Dicke model of 5 qubits with a diamagnetic term and a direct dipole coupling

N = 5 qubits with Pauli matrices X, Y, Z couple to an untruncated mode through q = a + a† and y = ΣXᵢ/√N. In units of a's quantum,
H = a†a + 0.5ΣZᵢ + 0.25q² + 0.2qy + 0.5y².
Enclose the ground energy E over all spin sectors, and ⟨q²⟩.

Bounds and percentage ranges are rounded outwards (lower ends down, upper ends up), and product states' energies are rounded up. Gaps and percentage errors come from the printed numbers.

With |A|² = A†A, a†a = |a − a†|²/4 + q²/4 − 1/2, so the commuting coordinates x = (q, y) have the potential xᵀKx/4, with K = [2, 0.4; 0.4, 2]. The qubits' splitting is Δ = 1. If their total spin were an oscillator (Holstein–Primakoff), the squared frequencies would be the eigenvalues of diag(1, 1)(K + diag(0, 1)), so z² − 5z + 5.84 = 0 and z ≈ 1.86, 3.14. The unrounded roots estimate E as (Σ√z − 2)/2 − 2.5 ≈ −1.9321. A product state with ⟨X⟩ = 0, and each mode in its best Gaussian state, gives E ≤ −1.7928. Ritz's method on 486 permutation-symmetric states about it gives E ≤ −1.9241, a gain of C ≈ 0.131.

From below, subtract |A|²/4 for one operator A on each mode and each qubit, as if the ground state were a Gaussian in x.
For a: A = (a − a†) + 1.4q + 0.13y. Its commutator leaves (1.4 − 1)/2 = 0.2.
For a qubit: A = −icY + 0.87(X − y/√5) + (0.13q + 1.65y)/√5. Its own X has the weight 0.87 + (1.65 − 0.87)/5 = 1.026, so c = 1/1.026 ≈ 0.97466 makes the commutator supply 0.5Z. In the sum over the group, Σ(X − y/√N)² = N − y² and its cross terms cancel, so the group costs 5(c² + 0.87²)/4 ≤ 2.1336.
Let W's rows be the linear forms in x that end each A. What is left of K is
K + diag(0, 0.87²) − WᵀW = [0.0231, 0.0035; 0.0035, 0.0175].
That is positive semidefinite, with the nonzero pivots 0.023, 0.017, so E ≥ 0.2 − 2.1336 = −1.9336.

With more digits, and with parts of W left out:
restriction | lower bound | gap/C | time
no x in the mode's A (adiabatic) | −2.629 | 5.4 | 70 ms
W diagonal | −2.055 | 1.0 | 10 ms
no q in the qubits' A | −1.9327 | 0.066 | 10 ms
no y in the mode's A | −1.9316 | 0.057 | 10 ms
no restriction | −1.9267 | 0.020 | 10 ms
The oscillator estimate is too low by 4.1% to 6.2% of C.

Re-optimized squares give H + 0.05q² ≥ −1.8918 and H − 0.05q² ≥ −1.9634. Subtracting E ≤ −1.9241 and dividing shows 0.646 ≤ ⟨q²⟩ ≤ 0.786 in the ground state, where a's vacuum has 1.

With one thing changed, and C taken afresh in each row:
change | product state's energy (⟨X⟩ = 0) | oscillator estimate | E | gap/C
mode–qubit couplings × 0.25 | −1.7928 | −1.9272 | [−1.9215, −1.9190] | 0.020
× 0.5 | −1.7928 | −1.9282 | [−1.9225, −1.9200] | 0.020
× 0.75 | −1.7928 | −1.9298 | [−1.9242, −1.9217] | 0.019
× 1.5 | −1.7928 | −1.9388 | [−1.9337, −1.9311] | 0.019
× 2 | −1.7928 | −1.9484 | [−1.9437, −1.9412] | 0.017
each N × 4 | −9.29289 | −9.43210 | [−9.43081, −9.43019] | 0.0045
each N × 20 | −49.29289 | −49.43210 | [−49.43185, −49.43172] | 9.4e-4